Casimir bounds for a Heisenberg magnet on a graph of six sites and six bonds

Site i has spin sᵢ and spin vector Sᵢ (ħ = 1). Enclose the lowest eigenvalue E₀ of
  (a) H = 2S₁·S₂ + 2S₂·S₃ + 2S₂·S₄ + S₂·S₅ + S₂·S₆ + 2S₅·S₆, with all spins 1/2
  (b) H = S₁·S₂ + S₂·S₃ + S₂·S₄ + S₂·S₅ + S₂·S₆ + S₅·S₆, with spin 1 on sites 1, 3 and 4; 1/2 on sites 2, 5 and 6
  (c) H = S₁·S₂ + S₂·S₃ + S₂·S₄ + 2S₂·S₅ + 2S₂·S₆ + 2S₅·S₆, with all spins 1/2
  (d) H = 2S₁·S₂ + 2S₂·S₃ + 2S₂·S₄ + 2S₂·S₅ + 2S₂·S₆ + 3S₅·S₆, with all spins 1/2

(a) Giving each term its own lowest eigenvalue, E₀ ≥ −15/2. Larger blocks can do better, and the addition of angular momenta solves some of them.

If the spins of two groups of sites add up to p ≥ q, the scalar product of their spin vectors is at least −q(p + 1). Allowing stars (a site with some of its neighbours), write H as the sum of the left sides in
  2S₅·S₆ ≥ −2·(1/2)·(3/2) = −3/2
  S₂·(S₁ + S₃ + S₄) ≥ −(1/2)·(5/2) = −5/4
  S₂·(S₁ + S₃ + S₄ + S₅ + S₆) ≥ −(1/2)·(7/2) = −7/4
The shared terms add up: 1 + 1 = 2 for S₁·S₂, S₂·S₃, S₂·S₄. So E₀ ≥ −9/2 = −4.5.

Over all pairs of a group with total spin S, Σ Sᵢ·Sⱼ = [S(S+1) − Σ sᵢ(sᵢ+1)]/2. Allowing fully connected groups, write H as the sum of the left sides in
  S₅·S₆ ≥ −(1/2)·(3/2) = −3/4
  2S₂·(S₁ + S₃ + S₄) ≥ −2·(1/2)·(5/2) = −5/2
  S₂·S₅ + S₂·S₆ + S₅·S₆ ≥ (3/4 − 3·(3/4))/2 = −3/4
Here 1 + 1 = 2 for S₅·S₆. So E₀ ≥ −4.

For an upper bound, take the state with
  S₁ + S₃ + S₄ (spin 3/2) and S₂ coupled to spin 1 up, with scalar product −5/4 and ⟨S₁ᶻ⟩ = ⟨S₃ᶻ⟩ = ⟨S₄ᶻ⟩ = 5/12, ⟨S₂ᶻ⟩ = −1/4
  the singlet S₅·S₆ = −3/4
In a group of sites at its largest spin p, Sᵢ acts as sᵢ/p times the group's spin, and an inner bond gives sᵢsⱼ. The moments follow from a rule: if spins p and q are coupled to total spin S with Sᶻ = S, the first has the mean z component [S(S+1) + p(p+1) − q(q+1)]/(2S + 2). A bond between separate factors of the state gives ⟨Sᵢᶻ⟩⟨Sⱼᶻ⟩. This gives ⟨H⟩ = 2·(−5/12) + 2·(−5/12) + 2·(−5/12) + 2·(−3/4) = −4. The bounds meet, so E₀ = −4.

(b) Term by term, E₀ ≥ −21/4.

Allowing stars, write H as the sum of the left sides in
  S₅·S₆ ≥ −3/4
  S₂·(S₁ + S₃ + S₄ + S₅ + S₆) ≥ −(1/2)·5 = −5/2
So E₀ ≥ −13/4 = −3.25.

Allowing fully connected groups, write H as the sum of the left sides in
  S₂·(S₁ + S₃ + S₄) ≥ −(1/2)·4 = −2
  S₂·S₅ + S₂·S₆ + S₅·S₆ ≥ −3/4
So E₀ ≥ −11/4 = −2.75.

For an upper bound, take the state with
  S₁ + S₃ + S₄ (spin 3) and S₂ coupled to spin 5/2 up, with scalar product −2 and ⟨S₁ᶻ⟩ = ⟨S₃ᶻ⟩ = ⟨S₄ᶻ⟩ = 20/21, ⟨S₂ᶻ⟩ = −5/14
  the singlet S₅·S₆ = −3/4
This gives ⟨H⟩ = −2/3 − 2/3 − 2/3 − 3/4 = −11/4 = −2.75. The bounds meet, so E₀ = −11/4 = −2.75.

(c) Term by term, E₀ ≥ −27/4.

Allowing stars, write H as the sum of the left sides in
  S₂·(S₁ + S₃ + S₄ + S₅ + S₆) ≥ −(1/2)·(7/2) = −7/4
  S₅·(S₂ + S₆) ≥ −(1/2)·2 = −1
  S₆·(S₂ + S₅) ≥ −1
Here 1 + 1 = 2 for S₂·S₅, S₂·S₆, S₅·S₆. So E₀ ≥ −15/4 = −3.75.

Allowing fully connected groups, write H as the sum of the left sides in
  S₂·(S₁ + S₃ + S₄) ≥ −(1/2)·(5/2) = −5/4
  2[S₂·S₅ + S₂·S₆ + S₅·S₆] ≥ 2(3/4 − 3·(3/4))/2 = −3/2
So E₀ ≥ −11/4 = −2.75.

For an upper bound, take the state with
  S₁ + S₃ + S₄ (spin 3/2) and S₂ coupled to spin 1 up, with scalar product −5/4 and ⟨S₁ᶻ⟩ = ⟨S₃ᶻ⟩ = ⟨S₄ᶻ⟩ = 5/12, ⟨S₂ᶻ⟩ = −1/4
  the singlet S₅·S₆ = −3/4
This gives ⟨H⟩ = −5/12 − 5/12 − 5/12 + 2·(−3/4) = −11/4 = −2.75. The bounds meet, so E₀ = −11/4 = −2.75.

(d) Term by term, E₀ ≥ −39/4.

Allowing stars, write H as the sum of the left sides in
  3S₅·S₆ ≥ −3·(1/2)·(3/2) = −9/4
  2S₂·(S₁ + S₃ + S₄ + S₅ + S₆) ≥ −2·(1/2)·(7/2) = −7/2
So E₀ ≥ −23/4 = −5.75.

Allowing fully connected groups, write H as the sum of the left sides in
  S₅·S₆ ≥ −(1/2)·(3/2) = −3/4
  2S₂·(S₁ + S₃ + S₄) ≥ −2·(1/2)·(5/2) = −5/2
  2[S₂·S₅ + S₂·S₆ + S₅·S₆] ≥ −3/2
Here 1 + 2 = 3 for S₅·S₆. So E₀ ≥ −19/4 = −4.75.

For an upper bound, take the state with
  S₁ + S₃ + S₄ (spin 3/2) and S₂ coupled to spin 1 up, with scalar product −5/4 and ⟨S₁ᶻ⟩ = ⟨S₃ᶻ⟩ = ⟨S₄ᶻ⟩ = 5/12, ⟨S₂ᶻ⟩ = −1/4
  the singlet S₅·S₆ = −3/4
This gives ⟨H⟩ = 2·(−5/12) + 2·(−5/12) + 2·(−5/12) + 3·(−3/4) = −19/4 = −4.75. The bounds meet, so E₀ = −19/4 = −4.75.